The mixture A₄BC in a three-dimensional trap, with Gaussian forces

Four bosons A of mass 1, one particle B of mass 6 and one particle C of mass 4 move in ℝ³, each with p²/2m + ½mx² (ħ = ω = 1). A pair at distance r has V = −exp(−r²) for AA, V = 2 exp(−r²) for AB, V = −1.5 exp(−r²) for AC and V = 2 exp(−r²) for BC. E is the ground-state energy.

Bounds, including those on the pairs' levels, are rounded outwards (lower ones down, upper ones up). The gap and percentages come from the printed numbers.

The total mass is 4 + 6 + 4 = 14. Post's identity makes H − 3/2 a sum of pair terms ½wp² + ½kr² + V, with k = mm′/14 and w = (m + m′)²/(14mm′). Bazley's projection certifies their levels.
pair | number | k | w | √(wk) | first order | level ≥
AA | 6 | 1/14 | 2/7 | 0.14286 | 0.2143 − 0.1925 | −0.1176
AB | 4 | 3/7 | 7/12 | 0.5000 | 0.7500 + 0.6271 | 1.1924
AC | 4 | 2/7 | 25/56 | 0.3571 | 0.5357 − 0.4444 | −0.0648
BC | 1 | 12/7 | 25/84 | 0.71429 | 1.0714 + 1.1861 | 2.0979
So E ≥ 1.5 − 6 × 0.1176 + 4 × 1.1924 − 4 × 0.0648 + 2.0979 = 7.4027.

The internal kinetic energy of A₄ can be reshared, since any normalized mix of pᵢ − P/N, pⱼ − P′/N′ and two species' relative momentum is conjugate to r, with P and P′ their total momenta. A share s from N bosons of total mass M gives like pairs w = 4s/M, and n unlike pairs √w = Σ√(s(N − 1)²/Mn) + √((M + M′)²/14MM′n). A gives 0.52 (was 2/7) to AA, 0.072 (was 3/7) to AB and 0.408 (was 2/7) to AC (0.34 s to optimize).
pair | w, rounded down | √(wk) | first order | level ≥
AA | 0.52 × 1 ≥ 0.52000 | 0.1927 | 0.2891 − 0.1406 | 0.0668
AB | [√(0.072 × 9/16) + √(25/336)]² ≥ 0.22469 | 0.3103 | 0.4655 + 0.8835 | 1.0029
AC | [√(0.408 × 9/16) + √(1/14)]² ≥ 0.55699 | 0.3989 | 0.5984 − 0.4044 | 0.0573
BC | 25/84 ≥ 0.29761 | 0.71427 | 1.0714 + 1.1861 | 2.0979
Now E ≥ 1.5 + 6 × 0.0668 + 4 × 1.0029 + 4 × 0.0573 + 2.0979 = 8.2395.

From above take exp(−½Σar²), with a = 0.18 for AA, 0.12 for AB, 0.59 for AC and 0.94 for BC. A pair has ⟨r²⟩ = (3/2)R and ⟨exp(−r²)⟩ = (1 + R)^(−3/2), where R is its resistance in a network of conductances a. Modes within A have stiffness 4 × 0.18 + 1 × 0.12 + 1 × 0.59 = 1.43. Energies are rounded up.
pair | R | (3/4)a(1/m + 1/m′) | (3/4)kR | ⟨V⟩ | all such pairs
AA | 2/1.43 ≈ 1.399 | 0.2700 | 0.0750 | −0.2691 | 0.4554
AB | (3/4)/1.43 + 1/1.15224 ≈ 1.39235 | 0.1050 | 0.4476 | 0.5405 | 4.3724
AC | (3/4)/1.43 + 1/2.678 ≈ 0.8979 | 0.5532 | 0.1925 | −0.5736 | 0.6884
BC | 1/1.3389 ≈ 0.7469 | 0.2938 | 0.9603 | 0.8663 | 2.1204
With the centre of mass, E ≤ 9.1366.

So 8.2395 ≤ E ≤ 9.1366. The gap 0.8971 is 13% of the trial state's Σ|⟨V⟩| = 6.94, and resharing closed 48% of Post's. Gaussians of the unrounded widths overshoot the reshared levels by totals of 0.1077 for AA, 0.4249 for AB, 0.1073 for AC and 0.0276 for BC, leaving 0.2296 for the trial state's extra kinetic energy and rounding. Whether E is above the free 9 stays open.

Changing only AB gives:
V for AB | A's share to AB | Post | reshared | upper
−2 exp(−r²) | 0.37 | 2.317 | 2.403 | 2.947
exp(−r²) | 0.072 | 6.685 | 7.471 | 7.949
4 exp(−r²) | 0.09 | 8.264 | 9.034 | 11.003